Raising a lower bound a few operators at a time: 6 electrons in 6 orbitals of dioxirane with its C–H5 bond stretched to 1.40 Å

Dioxirane (CH₂O₂, SMILES C1OO1, with its heavy atoms numbered from the left), with its C–H5 bond stretched from 1.09 to 1.40 Å. Bond lengths in Å: C–O3 1.36. We keep 6 electrons in 6 localized RHF/6-31G* orbitals, and freeze the other 18. Filled in the mean field: 1 = σ(O2–O3), 2 = σ(C–O3), 3 = σ(C–H5). Empty: 4 = σ*(O2–O3), 5 = σ*(C–H5), 6 = σ*(C–O3).

Let a_p and b_p remove an up and a down electron from orbital p, and E_pq = a_p†a_q + b_p†b_q. Then H = Σ h_pq E_pq + ½ Σ (pq|rs) (E_pq E_rs − δ_qr E_ps) is defined by these rounded integrals, with h_pq = h_qp and (pq|rs) = (qp|rs) = (rs|pq). Any others are set to zero. That can drop small repulsion integrals, apart from their mean field, which we add to h. With that and the rounding, this H is only a model of the active space. Energies are in millihartree.
h11 = −3385, h22 = −3515, h33 = −2506, h44 = −2448, h55 = −1999, h66 = −2435, h12 = −383, h13 = 15, h14 = 249, h16 = 43, h23 = −67, h24 = 81, h25 = −11, h26 = 116, h35 = −334, h36 = −111, h46 = −21, h56 = −52
(11|11) = 762, (11|22) = 548, (11|33) = 282, (11|44) = 700, (11|55) = 299, (11|66) = 493, (22|22) = 809, (22|33) = 358, (22|44) = 534, (22|55) = 373, (22|66) = 675, (33|33) = 608, (33|44) = 268, (33|55) = 575, (33|66) = 405, (44|44) = 702, (44|55) = 283, (44|66) = 478, (55|55) = 586, (55|66) = 420, (66|66) = 647
(12|12) = 34, (14|14) = 214, (16|16) = 19, (24|24) = 27, (26|26) = 171, (35|35) = 162, (36|36) = 24, (46|46) = 19, (56|56) = 24
(11|12) = 29, (11|13) = −15, (11|16) = −43, (11|24) = −32, (11|25) = −16, (11|26) = −85, (11|35) = 63, (11|36) = 18, (22|12) = 47, (22|14) = −137, (22|24) = −16, (22|26) = −96, (22|35) = 97, (22|36) = 37, (22|46) = 20, (22|56) = 25, (33|12) = 22, (33|25) = 22, (33|26) = 75, (33|35) = 15, (44|16) = −39, (44|24) = −21, (44|25) = −17, (44|26) = −106, (44|35) = 55, (44|36) = 17, (55|12) = 25, (55|25) = 19, (55|26) = 75, (66|12) = 44, (66|14) = −95, (66|24) = −17, (66|26) = −18, (66|35) = 119, (66|36) = 21, (66|46) = 16
(12|24) = −25, (12|46) = 17, (14|24) = −16, (14|26) = 83, (14|46) = −30, (16|24) = 15, (16|26) = 20, (24|46) = −15, (25|26) = 16, (26|35) = 36, (36|56) = 21

E₀ is the lowest energy of this finite-basis H for 6 electrons with total spin 0. ⟨H⟩ is linear in the moments γ_pq = ⟨E_pq⟩ and Γ(pq|rs) = ⟨E_pq E_rs⟩ − δ_qr γ_ps, the spin-free one- and two-electron reduced density matrices (RDMs). As H is real, we can take the state to be real, with γ_pq = γ_qp and Γ(pq|rs) = Γ(rs|pq) = Γ(qp|sr). Minimizing ⟨H⟩ over all values of the moments that meet a chosen set of necessary conditions is a semidefinite program, and gives a lower bound (the variational 2-RDM method, or bootstrap).

Our operators are the excitations E_pq, the triplet excitations M_pq = √6 b_p†a_q, the singlet pairs S_pq = b_q a_p + b_p a_q, the triplet pairs T_pq = √6 a_q a_p, the hole pairs S† and T†, and c_p = √2 a_p and c†. The square roots only clear fractions. Averaging a state over all directions of its spin leaves γ and Γ unchanged, so we always do so, for trial states too. Then γ and Γ determine the averages of our operators' products. Normal ordering gives
⟨E_pq†E_rs⟩ = δ_pr γ_qs + Γ(qp|rs)
⟨M_pq†M_rs⟩ = 3δ_pr γ_qs − Γ(qp|rs) − 2Γ(qs|rp)
⟨S_pq†S_rs⟩ = Γ(pr|qs) + Γ(ps|qr)
⟨T_pq†T_rs⟩ = Γ(pr|qs) − Γ(ps|qr)
For holes, add 2δ_pq w_rs + 2δ_rs w_pq − δ_ps w_rq − δ_rq w_ps to each Γ(pq|rs), where w = δ − γ.

The N-representability conditions that we impose are:
- Sum rules, two for the number of electrons and one for the total spin: Σ γ_pp = 6, Σ_r Γ(pq|rr) = 5γ_pq and Σ_r Γ(pr|rq) = −γ_pq.
- Box bounds: 0 ≤ γ_pp ≤ 2, 0 ≤ Γ(pp|qq) ≤ 4, and any other γ is within ±1 and Γ within ±2.
- ⟨A†A⟩ ≥ 0 for each single operator A above.
- The square O†O has ⟨O†O⟩ ≥ 0 for every real combination O of the operators in a chosen basis, so that their moment matrix ⟨A†B⟩ is positive semidefinite. It has a block for each type of operator, and the constant 1 counts as type E. Complete blocks give the P (S, T), Q (S†, T†) and G (E, M) conditions.

This H is small enough to diagonalize, so we do that first. To make a trial state, we take the main kets of the exact lowest state, and optimize and round their amplitudes. This trial state, which we don't normalize, gives an upper bound. In its kets, pq creates the singlet pair a_p†b_q† + a_q†b_p†, and pp creates a_p†b_p†.
ψ = 500|11 22 33⟩ − 70|11 22 55⟩ − 64|22 33 44⟩ − 41|11 33 66⟩ − 18|12 33 44⟩ − 11|11 33 44⟩ − 11|14 26 33⟩ + 9|22 44 55⟩ − 8|11 26 35⟩ + 7|12 33 46⟩ + 7|33 44 66⟩ + 6|11 55 66⟩ − 5|11 22 66⟩ − 5|11 24 33⟩ + 5|11 26 33⟩ − 5|11 33 56⟩ + 4|22 33 46⟩ − 3|11 23 55⟩ + 3|11 33 46⟩ − 3|22 33 66⟩ + 2|12 44 55⟩ + 2|14 26 55⟩ − 2|16 22 33⟩ + |26 35 44⟩
Its energy is U ≈ −12027.403, and its correlation energy, counted from its first ket, is 78. The orbitals hold 1.96, 1.98, 1.96, 0.04, 0.04 and 0.02 electrons. By the gap we mean U minus the lower bound, and by a gain or loss a rise or fall of the lower bound. We also solve with complete blocks beforehand, and use that bound and E₀ to judge our progress and decide when to stop.

We start from 61 operators, and add 8 by a quick search that, after each solve, takes the candidate with the highest estimated gain per operator. That gives this basis:
Complete blocks: c, c†
Block E: 1, E11, E14, E22, E24, E25, E26, E33, E35, E36, E41, E44, E46, E53, E55, E62, E66
Block M: M11, M14, M16, M21, M22, M26, M31, M33, M35, M41, M44, M53, M55, M62, M66
Block S: S11, S14, S22, S26, S33, S35, S44, S55, S66
Block S†: S11†, S14†, S22†, S25†, S26†, S33†, S35†, S44†, S55†, S66†
Block T: T14, T26, T35
Block T†: T14†, T26†, T35†
The bound is then −12169.0.

At each step we look for single operators or small groups that would rule out the current minimizer, and shortlist them, mainly by cheap estimates that use ψ. We try each candidate by solving again, and keep the one that raises the bound most per operator. Those that we show or work through are picked afterwards: the winner, and a sample that favours large gains and violations. Choices are made before rounding, and ties or very near ties are broken arbitrarily. Gains, losses and computed bounds follow from the rounded gaps, so a very small gain or loss shows as zero. Moments, matrix entries, weights and other diagnostics are each rounded from unrounded values, so they can disagree in the last digits, or show as zero when small. Numbers are computed in floating point unless they are called proved. Proved bounds are rounded outwards, and the windows between them come from the printed numbers, as do percentages. By the minimizer we mean the optimal moments, taken near their analytic centre if they aren't unique.

The dual solution is a certificate: it writes ⟨H⟩ as the bound plus nonnegative terms, such as weighted squares. A term's slack is its value in ψ, so the slacks add up to the gap and show where the bound, or ψ, falls short. In a tight certificate, an operator's square can therefore have a large weight only if the operator nearly annihilates ψ. A certificate's split into squares isn't unique, so squares that we quote in different places can come from different splits. In tables, O combines the new operators, and perhaps some already in the basis, so that its square has a negative average at the minimizer.

Step 1. The gap is 141.6. We try 29 candidates, and show 8.
Slack in each block or other part of the certificate, leaving out any that rounds to zero: box bounds 12, single operators 3, E 66, M 18, S 9, S† 3, c 2, c† 29.
The off-diagonal moments that lower the minimizer's energy most, relative to ψ, are Γ(16|44) = 1.77 (0.00 in ψ; coefficient −78 in ⟨H⟩, counting every term with this moment), Γ(12|55) = −1.89 (0.00 in ψ; coefficient 50 in ⟨H⟩) and γ12 = 0.13 (0.01 in ψ; coefficient −766 in ⟨H⟩).
add | O | ⟨O†O⟩ | in ψ | gain
E16 | E16 − 0.9 E44 | −2.9 | 0.07 | 43.0
E61 | E44 − 0.7 E61 | −1.3 | 1.0 | 45.4
M32 | M31 + M32 | −5.0 | 0.23 | 11.5
M46 | M46 + 0.3 M41 | −0.56 | 0.56 | 17.0
M64 | M14 + M64 | −4.8 | 0.22 | 46.7
S46 | S14 − 0.9 S46 | −1.5 | 0.01 | 37.5
S15† | S15† + S25† | −1.8 | 0.04 | 10.5
T13†, T23† | T13† − T23† | −4.8 | 0.01 | 9.4
We keep M64, which moves an electron from σ*(O2–O3) to σ*(C–O3) and flips its spin. Since M64 takes an electron from the nearly empty σ*(O2–O3), it nearly annihilates ψ, and its square averages to only 0.12 there. The new certificate has M64 in the square of M14 + 0.63 M64 + 0.59 M21 − 0.48 M11 + …, with weight 24, and its cross terms with M64 supply −60 of the coefficient −78 of Γ(16|44) in ⟨H⟩.

Step 2. The gap is 94.9. We try 29 candidates, and show 11.
Terms with most slack, taking at most one from each block: the square of E26 + 0.67 E14 + 0.54 E33 − 0.7 + … with weight 84 has 21; 6.0(2 − Γ(12|33)) has 12.
Off the diagonal, the energy is lowered most by Γ(12|55) = −1.87 (0.00 in ψ; coefficient 50 in ⟨H⟩), γ12 = 0.12 (0.01 in ψ; coefficient −766 in ⟨H⟩), Γ(14|14) = −0.38 (−0.25 in ψ; coefficient 214 in ⟨H⟩) and Γ(26|26) = −0.31 (−0.16 in ψ; coefficient 171 in ⟨H⟩).
The minimizer has Γ(25|26) = −0.50 (−0.02 in ψ; coefficient 32 in ⟨H⟩), Γ(16|26) = −0.30 (0.00 in ψ; coefficient 40 in ⟨H⟩), γ22 = 1.86, γ55 = 0.099, γ66 = 0.09, Γ(16|52) = 0, Γ(16|61) = 0.01, Γ(25|52) = 0.039 and Γ(26|62) = 0.01. For O = E25 + 0.8 E16 + 0.4 E62,
⟨O†O⟩ = [γ55 + Γ(25|52)] + 0.64[γ66 + Γ(16|61)] + 0.16[γ22 + Γ(26|62)] + 1.6Γ(16|52) + 0.8Γ(25|26) + 0.64Γ(16|26) = 0.138 + 0.064 + 0.299 + 0.000 − 0.400 − 0.192 = −0.091, against 0.30 in ψ.
Adding E16 gains 2.8.
Other candidates:
add | O | ⟨O†O⟩ | in ψ | gain
E12 | E12 + E55 | −3.6 | 0.12 | 41.0
E13, E23 | E13 + E23 | −1.9 | 0.04 | 12.2
E21 | E21 + E55 | −3.5 | 0.10 | 39.5
E52 | E26 + 0.3 E52 + 0.2 E62 | −0.088 | 0.20 | 11.9
M32 | M31 + M32 | −5.0 | 0.23 | 12.1
S12 | S44 − 0.5 S12 | −0.56 | 0.42 | 18.6
S46 | S44 − 0.7 S46 + 0.5 S14 + 0.2 S11 | −0.077 | 0.042 | 2.4
T15, T25 | T15 + T25 | −5.5 | 0.23 | 11.2
T24 | T14 − T24 | −1.0 | 0.06 | 16.1
T15†, T25† | T15† + T25† | −6.1 | 0.11 | 22.8
We keep E12, which moves an electron from σ(C–O3) to σ(O2–O3). Since E12 puts an electron into the nearly full σ(O2–O3), it nearly annihilates ψ, and its square averages to only 0.042 there. The new certificate has E12 in the square of E12 − 0.91 E44 − 0.61 E33 + 2.49 + …, with weight 90.

Step 3. The gap is 53.9. We try 30 candidates, and show 6.
Slack by part: single operators 2, E 24, M 9, S 2, S† 4, c 1, c† 12.
The minimizer has Γ(25|26) = −0.40 (−0.02 in ψ; coefficient 32 in ⟨H⟩), γ22 = 1.92, γ66 = 0.065, Γ(25|52) = 0.01, Γ(25|62) = −0.01, Γ(26|26) = −0.25 and Γ(26|62) = 0.008. For O = E26 + 0.2 E52 + 0.1 E62,
⟨O†O⟩ = [γ66 + Γ(26|62)] + 0.04[γ22 + Γ(25|52)] + 0.01[γ22 + Γ(26|62)] + 0.4Γ(25|26) + 0.2Γ(26|26) + 0.04Γ(25|62) = 0.073 + 0.077 + 0.019 − 0.160 − 0.050 + 0.000 = −0.041, against 0.080 in ψ.
Adding E52 gains 8.0.
Other candidates:
add | O | ⟨O†O⟩ | in ψ | gain
E21, E23, E45 | E23 + 0.8 E21 − 0.8 E44 − 0.6 E45 | −0.39 | 0.075 | 13.4
E42 | E14 + 0.2 E41 − 0.1 E42 + 0.1 E62 | −0.029 | 0.023 | 5.2
M12 | M12 + M22 | −0.42 | 0.064 | 16.6
M36 | M33 − M36 − 0.8 M66 | −0.60 | 0.017 | 0.9
S12 | S44 − 0.3 S12 + 0.2 S11 | −0.12 | 0.12 | 2.6
We keep M12, which moves an electron from σ(C–O3) to σ(O2–O3) and flips its spin.

Step 4. The gap is 37.3. We try 28 candidates, and show 8.
Terms with most slack: the square of E14 + 0.79 E26 + 0.77 E25 + 0.51 E33 + … with weight 83 has 9; the square of c3† + 0.84 c2† − 0.19 c1† + … with weight 80 has 5; the square of M12 + 0.74 M22 − 0.61 M66 + 0.26 M21 + … with weight 36 has 2.7.
(a) The minimizer has Γ(25|26) = −0.37 (−0.02 in ψ; coefficient 32 in ⟨H⟩), γ22 = 1.93, γ66 = 0.049, Γ(25|52) = 0.01, Γ(25|62) = −0.01, Γ(26|26) = −0.21 and Γ(26|62) = 0.006. For O = E26 + 0.2 E52 + 0.1 E62,
⟨O†O⟩ = [γ66 + Γ(26|62)] + 0.04[γ22 + Γ(25|52)] + 0.01[γ22 + Γ(26|62)] + 0.4Γ(25|26) + 0.2Γ(26|26) + 0.04Γ(25|62) = 0.055 + 0.078 + 0.019 − 0.148 − 0.042 + 0.000 = −0.038, against 0.080 in ψ.
Adding E52 gains 8.3.
(b) The minimizer has Γ(14|24) = 0.23 (0.07 in ψ; coefficient −32 in ⟨H⟩) and Γ(24|42) = −0.055 (−0.038 in ψ; coefficient 27 in ⟨H⟩). For A = E24, B = E14, C = E41 and D = E61,
⟨A†A⟩ = γ44 + Γ(24|42) = 0.0296
⟨A†B⟩ = Γ(14|42) = −0.0285, ⟨B†B⟩ = γ44 + Γ(14|41) = 0.071
⟨A†C⟩ = Γ(14|24) = 0.2308, ⟨B†C⟩ = Γ(14|14) = −0.284, ⟨C†C⟩ = γ11 + Γ(14|41) = 1.922
⟨A†D⟩ = Γ(16|24) = −0.055, ⟨B†D⟩ = Γ(14|16) = 0.093, ⟨C†D⟩ = Γ(14|61) = 0.03, ⟨D†D⟩ = γ11 + Γ(16|61) = 1.89
So O = A − 0.3B − 0.17C + 0.05D has ⟨O†O⟩ = −0.0029, against 0.028 in ψ.
Adding E61 gains 1.1.
Gains from other candidates: E21 → 2.5; M13 → 4.7; M36 → 0.8; S25 → 2.5; S13† → 1.9; T25† → 7.0.
We keep E52, which moves an electron from σ(C–O3) to σ*(C–H5).

Step 5. The gap is 29.00. We try 30 candidates, and show 7.
Slack by part: single operators 0.1, E 12.1, M 7.8, S 0.7, S† 2.6, T 0.1, c 0.9, c† 4.7.
Off the diagonal, the energy is lowered most by γ12 = 0.05 (0.01 in ψ; coefficient −766 in ⟨H⟩), Γ(14|26) = −0.20 (−0.11 in ψ; coefficient 166 in ⟨H⟩) and γ14 = −0.019 (−0.002 in ψ; coefficient 498 in ⟨H⟩).
The minimizer has γ13 = −0.053 (0.00 in ψ; coefficient 30 in ⟨H⟩), Γ(11|13) = 0.031 (0.000 in ψ; coefficient −30 in ⟨H⟩), Γ(11|33) = 3.77 (3.84 in ψ), γ11 = 1.937, γ33 = 1.94, Γ(11|11) = 1.92 and Γ(13|31) = −1.88. For O = S13† − 0.8 S11†,
⟨O†O⟩ = [2 − γ11 − γ33 + Γ(11|33) + Γ(13|31)] + 0.64[4 − 4γ11 + 2Γ(11|11)] − 1.6[2Γ(11|13) − 2γ13] = 0.01 + 0.06 − 0.27 = −0.20, against 0.042 in ψ.
Adding S13† gains 1.50.
Other candidates:
add | O | ⟨O†O⟩ | in ψ | gain
E42 | E24 − 0.8 E14 − 0.2 E41 + 0.2 E42 | −0.036 | 0.057 | 3.87
M13 | M13 + 0.9 M11 − 0.8 M12 | −0.74 | 0.15 | 4.29
M36 | M36 + 0.9 M26 − 0.4 M12 | −0.24 | 0.053 | 0.09
M42 | M14 − 0.9 M16 − 0.2 M41 + 0.2 M42 | −0.19 | 0.13 | 3.48
T46 | T46 + 0.8 T14 | −0.092 | 0.014 | 0.59
T12† | T12† − T14† | −0.049 | 0.0048 | 0.98
We keep M13, which moves an electron from σ(C–H5) to σ(O2–O3) and flips its spin. The new certificate has M13 in the square of M66 + 0.88 M11 + 0.66 M44 − 0.61 M12 + 0.33 M13 + …, with weight 40, and its cross terms with M13 supply −49 of the coefficient −134 of γ23 in ⟨H⟩.
A wider check afterwards shows that we missed E16, which would have gained 4.59.

Step 6. The gap is 24.71. We try 29 candidates, and show 11.
Terms with most slack: the square of E26 + 0.89 E14 − 0.4 E24 + 0.27 E41 + … with weight 166 has 5; the square of M66 − 0.87 M12 − 0.79 M21 + 0.33 M13 + … with weight 28 has 2.9; the square of c2† + 0.75 c3† + 0.48 c1† + … with weight 58 has 2.4.
(a) The minimizer has Γ(14|24) = 0.21 (0.07 in ψ; coefficient −32 in ⟨H⟩) and Γ(14|26) = −0.19 (−0.11 in ψ; coefficient 166 in ⟨H⟩). For A = E14, B = E41, C = E42 and D = E62,
⟨A†A⟩ = γ44 + Γ(14|41) = 0.064
⟨A†B⟩ = Γ(14|14) = −0.282, ⟨B†B⟩ = γ11 + Γ(14|41) = 1.93
⟨A†C⟩ = Γ(14|24) = 0.215, ⟨B†C⟩ = γ12 + Γ(14|42) = 0.01, ⟨C†C⟩ = γ22 + Γ(24|42) = 1.90
⟨A†D⟩ = Γ(14|26) = −0.191, ⟨B†D⟩ = Γ(14|62) = 0.04, ⟨C†D⟩ = Γ(24|62) = 0.02, ⟨D†D⟩ = γ22 + Γ(26|62) = 1.96
So O = A + 0.14B − 0.1C + 0.1D has ⟨O†O⟩ = −0.019, against 0.013 in ψ.
Adding E42 gains 3.47.
(b) The minimizer has Γ(36|66) = 0.034 (0.000 in ψ; coefficient 42 in ⟨H⟩) and Γ(13|62) = −0.07 (0.00 in ψ; coefficient 0 in ⟨H⟩). For A = M36, B = M66 and C = M12,
⟨A†A⟩ = 3γ66 − 2Γ(33|66) − Γ(36|63) = 0.07
⟨A†B⟩ = −3Γ(36|66) = −0.10, ⟨B†B⟩ = 3γ66 − 3Γ(66|66) = 0.05
⟨A†C⟩ = −Γ(12|63) − 2Γ(13|62) = 0.11, ⟨B†C⟩ = −Γ(12|66) − 2Γ(16|62) = 0.03, ⟨C†C⟩ = 3γ22 − 2Γ(11|22) − Γ(12|21) = 0.14
So O = A + 0.9B − 0.6C has ⟨O†O⟩ = −0.18, against 0.051 in ψ.
Adding M36 gains 0.47.
Gains from other candidates: M34 → 0.00; M42 → 3.24; M46 → 1.33; S25 → 1.37; S46 → 0.84; S46† → 0.38; T46 → 0.43; T16† → 0.14; T25† → 2.00.
We keep E42, which moves an electron from σ(C–O3) to σ*(O2–O3).

Step 7. The gap is 21.24. We try 30 candidates, and show 7.
Off the diagonal, the energy is lowered most by γ12 = 0.033 (0.012 in ψ; coefficient −766 in ⟨H⟩), Γ(14|26) = −0.18 (−0.11 in ψ; coefficient 166 in ⟨H⟩), Γ(14|14) = −0.285 (−0.250 in ψ; coefficient 214 in ⟨H⟩) and γ36 = 0.031 (0.000 in ψ; coefficient −222 in ⟨H⟩).
add | O | ⟨O†O⟩ | in ψ | gain
M15 | M15 + 0.7 M22 + 0.6 M11 | −0.20 | 0.009 | 0.00
M52 | M26 − 0.1 M62 − 0.07 M52 − 0.04 M41 | −0.021 | 0.027 | 0.14
S25 | S66 − 0.9 S25 + 0.1 S22 | −0.14 | 0.033 | 1.26
S46† | S11† + 0.15 S44† − 0.1 S46† | −0.015 | 0.016 | 0.61
T25 | T26 − 0.7 T25 | −0.062 | 0.059 | 0.55
T25† | T35† + 0.8 T25† | −0.12 | 0.042 | 2.28
T46† | T14† + 0.04 T46† | −0.0090 | 0.0093 | 0.20
We keep T25†, which puts a triplet pair into σ(C–O3) and σ*(C–H5). The new certificate has T25† in the square of T35† + 0.56 T25† + 0.56 T26†, with weight 39, and its cross terms with T25† supply all of the coefficient −134 of γ23 in ⟨H⟩.

Step 8. The gap is 18.96. We try 30 candidates, and show 12.
Slack by part: single operators 0.2, E 7.2, M 7.5, S 0.6, S† 1.6, T† 0.9, c 1.0.
(a) The minimizer has γ56 = 0.04 (0.00 in ψ; coefficient −104 in ⟨H⟩) and Γ(23|55) = 0.06 (0.00 in ψ; coefficient 0 in ⟨H⟩). For A = M25, B = M26 and C = M35,
⟨A†A⟩ = 3γ55 − 2Γ(22|55) − Γ(25|52) = 0.01
⟨A†B⟩ = 3γ56 − 2Γ(22|56) − Γ(25|62) = 0.08, ⟨B†B⟩ = 3γ66 − 2Γ(22|66) − Γ(26|62) = 0.07
⟨A†C⟩ = −2Γ(23|55) − Γ(25|53) = −0.11, ⟨B†C⟩ = −2Γ(23|56) − Γ(26|53) = 0.01, ⟨C†C⟩ = 3γ55 − 2Γ(33|55) − Γ(35|53) = 0.14
So O = A − 0.5B + 0.5C has ⟨O†O⟩ = −0.13, against 0.033 in ψ.
Adding M25 gains 1.24.
(b) The minimizer has Γ(16|55) = −0.062 (0.00 in ψ; coefficient 0 in ⟨H⟩), Γ(16|61) = −0.039 (−0.018 in ψ; coefficient 19 in ⟨H⟩), γ55 = 0.05, γ66 = 0.039 and Γ(55|55) = 0.04. For O = E16 + 0.5 E55,
⟨O†O⟩ = [γ66 + Γ(16|61)] + 0.25[γ55 + Γ(55|55)] + Γ(16|55) = 0.000 + 0.023 − 0.062 = −0.039, against 0.020 in ψ.
Adding E16 gains 4.04.
Gains from other candidates: E15 and E65 → 0.23; E63 → 0.18; M34 → 0.00; M46 → 1.48; M61 → 1.10; S23 → 0.00; S46† → 0.68; S56† → 0.00; T25 → 1.12; T25 and T36 → 1.12.
We keep E16, which moves an electron from σ*(C–O3) to σ(O2–O3).

Step 9. The gap is 14.92. We try 29 candidates, and show 11.
Terms with most slack: the square of E33 + 0.92 E55 + 0.78 E14 − 1.65 + … with weight 121 has 1.8; the square of T35† + 0.53 T25† + 0.41 T26† + … with weight 53 has 1.0; the square of S33† + 0.94 S11† − 0.58 S35† + 0.49 S22† + … with weight 36 has 1.0.
(a) The minimizer has Γ(23|55) = 0.07 (0.00 in ψ; coefficient 0 in ⟨H⟩). For A = M25 and B = M35,
⟨A†A⟩ = 3γ55 − 2Γ(22|55) − Γ(25|52) = 0.00
⟨A†B⟩ = −2Γ(23|55) − Γ(25|53) = −0.13, ⟨B†B⟩ = 3γ55 − 2Γ(33|55) − Γ(35|53) = 0.14
So O = A + 0.6B has ⟨O†O⟩ = −0.11, against 0.039 in ψ.
Adding M25 gains 1.45.
(b) The minimizer has Γ(11|11) = 1.938 (1.955 in ψ) and Γ(14|16) = 0.09 (0.02 in ψ; coefficient 0 in ⟨H⟩). For A = S11†, B = S44† and C = S46†,
⟨A†A⟩ = 4 − 4γ11 + 2Γ(11|11) = 0.082
⟨A†B⟩ = 2Γ(14|14) = −0.549, ⟨B†B⟩ = 4 − 4γ44 + 2Γ(44|44) = 3.86
⟨A†C⟩ = 2Γ(14|16) = 0.177, ⟨B†C⟩ = −2γ46 + 2Γ(44|46) = 0.03, ⟨C†C⟩ = 2 − γ44 − γ66 + Γ(44|66) + Γ(46|64) = 1.92
So O = A + 0.14B − 0.1C has ⟨O†O⟩ = −0.013, against 0.015 in ψ.
Adding S46† gains 0.72.
(c) The minimizer has Γ(23|55) = 0.068 (0.00 in ψ; coefficient 0 in ⟨H⟩), Γ(22|55) = 0.09, Γ(25|52) = −0.03, Γ(25|53) = −0.011, Γ(33|55) = 0.005 and Γ(35|53) = 0.002. For O = T35 − 0.5 T25,
⟨O†O⟩ = [Γ(33|55) − Γ(35|53)] + 0.25[Γ(22|55) − Γ(25|52)] − [Γ(23|55) − Γ(25|53)] = 0.003 + 0.030 − 0.079 = −0.046, against 0.026 in ψ.
Adding T25 gains 1.69.
Gains from other candidates: E13 → 0.20; E23 and E65 → 0.38; E61 → 1.47; M23 → 0.34; M36 → 0.12; M46 → 0.82; M61 → 0.66; S25 → 1.23.
We keep T25, which takes a triplet pair from σ(C–O3) and σ*(C–H5).

Steps 10 to 17, showing only what we keep:
step | gap | add | O | ⟨O†O⟩ | in ψ | gain
10 | 13.23 | E61 | E35 − 0.8 E16 − 0.4 E26 + 0.15 E53 − 0.07 E61 | −0.0080 | 0.011 | 1.35
11 | 11.88 | M24 | M26 + 0.8 M24 − 0.1 M62 | −0.078 | 0.011 | 1.05
12 | 10.83 | E21 | E21 + 0.9 E11 − 0.9 E33 − 0.7 E25 + 0.5 E44 − 0.4 E55 | −0.031 | 0.041 | 1.15
13 | 9.68 | M42 | M14 − 0.6 M16 − 0.14 M41 + 0.1 M42 | −0.013 | 0.013 | 0.58
14 | 9.10 | M25 | M25 − 0.6 M24 − 0.6 M26 | −0.13 | 0.016 | 0.55
15 | 8.55 | M52 | M26 + 0.7 M14 + 0.5 M24 − 0.1 M41 − 0.1 M62 − 0.07 M52 | −0.022 | 0.027 | 0.41
16 | 8.14 | M61 | M25 − 0.5 M26 − 0.4 M24 − 0.3 M31 + 0.07 M61 | −0.013 | 0.037 | 0.32
17 | 7.82 | M36 | M36 − 0.9 M33 + 0.9 M66 | −0.15 | 0.019 | 0.28

Step 18. The gap is 7.54. We try 24 candidates, and show 4.
Terms with most slack: the square of E33 + 0.93 E55 + 0.93 E26 − 0.85 + … with weight 146 has 1.0; the square of T35† + 0.49 T25† + 0.45 T26† + 0.14 T14† with weight 44 has 0.7.
Gains from some candidates: E64 → 0.20; M34 → 0.00; M63 → 0.16; M65 → 0.00.
A larger group can help where its members can't. So when progress is slow, we may also add many of a block's operators at once, and repeatedly drop those that the certificate needs least. Of the groups along the way that are small enough for one step (never over 14) and keep over 15% of the gain that the pruning starts with, we take the one that gains most per operator. Blocks that are hardly violated or lack fewer than four operators are left out. A dash means that the operators added gain too little to be worth pruning, or that pruning left no such group.
block | lowest eigenvalue if complete | missing operators | gain from all | group left by pruning | its gain | per operator
E | −0.072 | 14 | 1.83 | E23, E32 | 0.57 | 0.29
M | −0.17 | 12 | 1.35 | M23, M32 | 0.41 | 0.21
S | −0.077 | 12 | 0.34 | – | – | –
S† | −0.062 | 11 | 0.52 | S12†, S15† | 0.27 | 0.14
T | −0.11 | 11 | 0.31 | – | – | –
T† | −0.085 | 11 | 0.63 | T16†, T24† | 0.28 | 0.14
We keep E23 and E32.

Steps 19 and 20, showing only what we keep:
step | gap | add | O | ⟨O†O⟩ | in ψ | gain
19 | 6.97 | M23 | M23 + 0.9 M11 + 0.7 M13 | −0.12 | 0.087 | 0.47
20 | 6.50 | E64 | E21 − E36 + 0.8 E64 | −0.018 | 0.021 | 0.27

Step 21. The gap is 6.23. We try 24 candidates, and show 7.
Slack by part: E 3.4, M 1.6, S 0.2, S† 0.7, T 0.2, T† 0.1.
Gains from some candidates: E63 → 0.09; M15 → 0.03; M34 → 0.02; M63 → 0.09; M65 → 0.03; S25 → 0.08; S36† → 0.00.
We again try pruning whole blocks.
block | lowest eigenvalue if complete | missing operators | gain from all | group left by pruning | its gain | per operator
E | −0.074 | 11 | 0.73 | E56, E65 | 0.45 | 0.23
M | −0.19 | 11 | 0.75 | M46, M56, M65 | 0.37 | 0.12
S | −0.11 | 12 | 0.30 | S12, S24, S25, S36, S56 | 0.18 | 0.036
S† | −0.063 | 11 | 0.42 | S12†, S46† | 0.30 | 0.15
T | −0.079 | 11 | 0.19 | – | – | –
T† | −0.10 | 11 | 0.32 | T16†, T24† | 0.13 | 0.065
We keep E56 and E65.
Along the way we also measured S12† alone, which would have gained 0.28. That is more per operator than our choice, but we take only groups from pruning.

With 23 operators added, the bound is −12033.18 and the gap is 5.78. We stop here to keep the program small.

Gains from completing one block: E → 0.28; M → 0.68; S → 0.35; S† → 0.54; T → 0.08; T† → 0.32.
Completing every block, which gives all of P, Q and G, would leave a gap of 3.78. Adding the T1 and T2 conditions as well, ⟨O†O + OO†⟩ ≥ 0 for every cubic O, would leave 0.532.

To see which of the first 18 choices still matter, we take each out of the final basis in turn:
operators | gain when added | loss if removed now
M64 | 46.7 | 0.70
E12 | 41.0 | 4.62
M12 | 16.6 | 1.11
E52 | 8.3 | 1.33
M13 | 4.29 | 1.17
E42 | 3.47 | 1.90
T25† | 2.28 | 0.01
E16 | 4.04 | 2.20
T25 | 1.69 | 0.02
E61 | 1.35 | 0.55
M24 | 1.05 | 1.01
E21 | 1.15 | 1.25
M42 | 0.58 | 0.40
M25 | 0.55 | 0.99
M52 | 0.41 | 0.67
M61 | 0.32 | 0.31
M36 | 0.28 | 0.06
E23, E32 | 0.57 | 0.91

Call an orbital full if it holds over 1.5 electrons in ψ, empty if under 0.5, and otherwise half-full. This is what the bound loses when a whole class of operators is taken out of the basis, leaving aside the constant and any linear operators:
block | takes electrons from | puts them into | operators | loss
E | full | full | 7 | 438
E | empty | full | 7 | 363
E | full | empty | 6 | 133.4
E | empty | empty | 7 | 879
M | full | full | 8 | 69.0
M | empty | full | 7 | 8.51
M | full | empty | 6 | 7.18
M | empty | empty | 4 | 3.66
S | full, full | – | 3 | 1.11
S | empty, full | – | 3 | 0.77
S | empty, empty | – | 3 | 1.27
S† | – | full, full | 3 | 2.97
S† | – | empty, full | 4 | 0.18
S† | – | empty, empty | 3 | 2.90
T | empty, full | – | 4 | 0.04
T† | – | empty, full | 4 | 0.29

The sum-of-squares certificate for the conditions that we chose, rounded to rational numbers and verified in exact arithmetic, proves E₀ ≥ −12033.19. These are some of its main squares:
weight | operator | slack
483 | E26 − 0.28 E44 − 0.25 E11 + 0.53 + … | 0.7
405 | E14 + 0.19 E33 + 0.19 E55 − 0.67 + … | 0.4
338 | E33 + 0.98 E55 + 0.33 E44 − 2.33 + … | 0.8
282 | E35 + 0.14 E53 − 0.08 E12 + 0.12 + … | 0.3
268 | E11 + 0.94 E44 − 0.46 E12 − 2.04 + … | 0.5
79 | M14 − 0.23 M44 − 0.16 M11 + 0.15 M22 + … | 0.1
The sum E11 + E44 counts the electrons in σ(O2–O3) and σ*(O2–O3) together, and that number fluctuates much less than its parts: its variance is 0.0049 in ψ, against 0.079 for E44 alone.
The sum E33 + E55 counts the electrons in σ(C–H5) and σ*(C–H5) together, and that number fluctuates much less than its parts: its variance is 0.00064 in ψ, against 0.076 for E33 alone.
The sum E33 + E55 counts the electrons in σ(C–H5) and σ*(C–H5) together, and that number fluctuates much less than its parts: its variance is 0.00064 in ψ, against 0.077 for E55 alone.

With the trial state, we have proved −12033.19 ≤ E₀ ≤ −12027.40, a window of 5.79, or 7.4% of ψ's correlation energy. Our earlier diagonalization gave E₀ ≈ −12027.87, so the lower bound is off by 5.32 and the upper by 0.47.